Smearing bounds for a quantum plasma of three species

Point charges Z fill space on a rigid background of charge density −3/(4πr_s³), with Coulomb forces, in Hartree units. We bound the ground-state energy per particle, ε, at r_s = 0.02, 0.1, 1.5 and 3.

Species | Fixed share | Z | Mass | Statistics
A | 0.2 | 3 | 1 | Bose
B | 0.4 | 4 | 4 | Fermi, one flavour
C | 0.4 | 5 | 8 | Bose

Bounds are rounded outwards (lower ones down, upper ones up), and each species' trial energy is rounded up. Gaps come from the printed numbers.

Following Lieb and Narnhofer, smear each charge over a radius R, with a share Q(y) of it within yR. By Newton's theorem that lowers the repulsion, and with the self-energies Z²α/R added the electrostatic energy is positive. Here α = (1 + ∫₀¹Q²/y² dy)/2. The background costs ZβR²/(2r_s³) more, with β = ∫₀¹y² dQ. The best R = r_s∛(Zα/β) bounds the potential energy by −cZ^(5/3)/r_s, where c = (3/2)∛(α²β).

(a) The density ∝ (1 + 4y³)/y² has Q = (1/2)y + (1/2)y⁴, so Q²/y² = 1/4 + (1/2)y³ + (1/4)y⁶. Then 2α = 1 + 1/4 + 1/8 + 1/28 = 79/56, and β = 1/6 + 1/3 = 1/2. So ∛(α/β) = 1.122 and c ≤ 0.9434.

(b) The density ∝ (1 + y²)(1 − y³) has Q = (40/29)y³ + (24/29)y⁵ − (20/29)y⁶ − (15/29)y⁸, so Q²/y² = (1600/841)y⁴ + (1920/841)y⁶ − (1600/841)y⁷ + (576/841)y⁸ − (2160/841)y⁹ + (400/841)y¹⁰ − (720/841)y¹¹ + (600/841)y¹² + (225/841)y¹⁴. Then 2α = 1 + 320/841 + 1920/5887 − 200/841 + 64/841 − 216/841 + 400/9251 − 60/841 + 600/10933 + 15/841 = 1121924/841841, and β = 24/29 + 120/203 − 15/29 − 12/29 = 99/203. So ∛(α/β) = 1.110 and c ≤ 0.9008.

(c) The density ∝ y³(1 + 4y²) has Q = (1/4)y⁶ + (3/4)y⁸, so Q²/y² = (1/16)y¹⁰ + (3/8)y¹² + (9/16)y¹⁴. Then 2α = 1 + 1/176 + 3/104 + 3/80 = 1533/1430, and β = 3/16 + 3/5 = 63/80. So ∛(α/β) = 0.8796 and c ≤ 0.9141.

The uniform ball has α = β = 3/5 and c = 9/10, the best of these. Here ⟨Z^(5/3)⟩ = 0.2 × 6.24025 + 0.4 × 10.0794 + 0.4 × 14.6201 = 11.1279, which one radius for all would raise to ∛(⟨Z²⟩²⟨Z⟩) = ∛(18.2² × 4.2) = 11.1634. Ideal Fermi seas bound the kinetic energy by (0.4 × 0.0914485)/r_s² = 0.0365794/r_s². From above, fermions take the best of a Fermi sea and a polarized determinant of Gaussians on a bcc lattice while bosons take a Bogoliubov state or a bcc crystal of Gaussians. The species are either mixed but independent, or apart in neutral domains, and the table has each one's energy per particle.

r_s | 0.02 | 0.1 | 1.5 | 3
ε ≥, uniform balls of one radius | −411.0 | −96.9 | −6.682 | −3.345
ε ≥, (a) | −433.5 | −101.4 | −6.983 | −3.496
ε ≥, (b) | −409.8 | −96.6 | −6.667 | −3.338
ε ≥, (c) | −417.2 | −98.1 | −6.766 | −3.387
ε ≥, uniform balls with R ∝ ∛Z | −409.4 | −96.5 | −6.661 | −3.335
A mixed | −43.8 (Bogoliubov) | −10.4 (Bogoliubov) | −1.413 (crystal) | −0.784 (crystal)
B mixed | 17.8 (sea) | −36.3 (crystal) | −3.859 (crystal) | −2.003 (crystal)
C mixed | −226.3 (crystal) | −76.4 (crystal) | −6.372 (crystal) | −3.251 (crystal)
ε ≤, mixed | −92.1 | −47.1 | −4.375 | −2.258
A apart | −75.8 (Bogoliubov) | −18.8 (Bogoliubov) | −2.311 (crystal) | −1.363 (crystal)
B apart | 144.2 (sea) | −43.2 (crystal) | −5.201 (crystal) | −2.720 (crystal)
C apart | −247.8 (Bogoliubov) | −93.4 (crystal) | −8.086 (crystal) | −4.137 (crystal)
ε ≤, apart | −56.6 | −58.4 | −5.777 | −3.015
best gap/(0.9⟨Z^(5/3)⟩/r_s) | 63% | 38% | 13% | 9.6%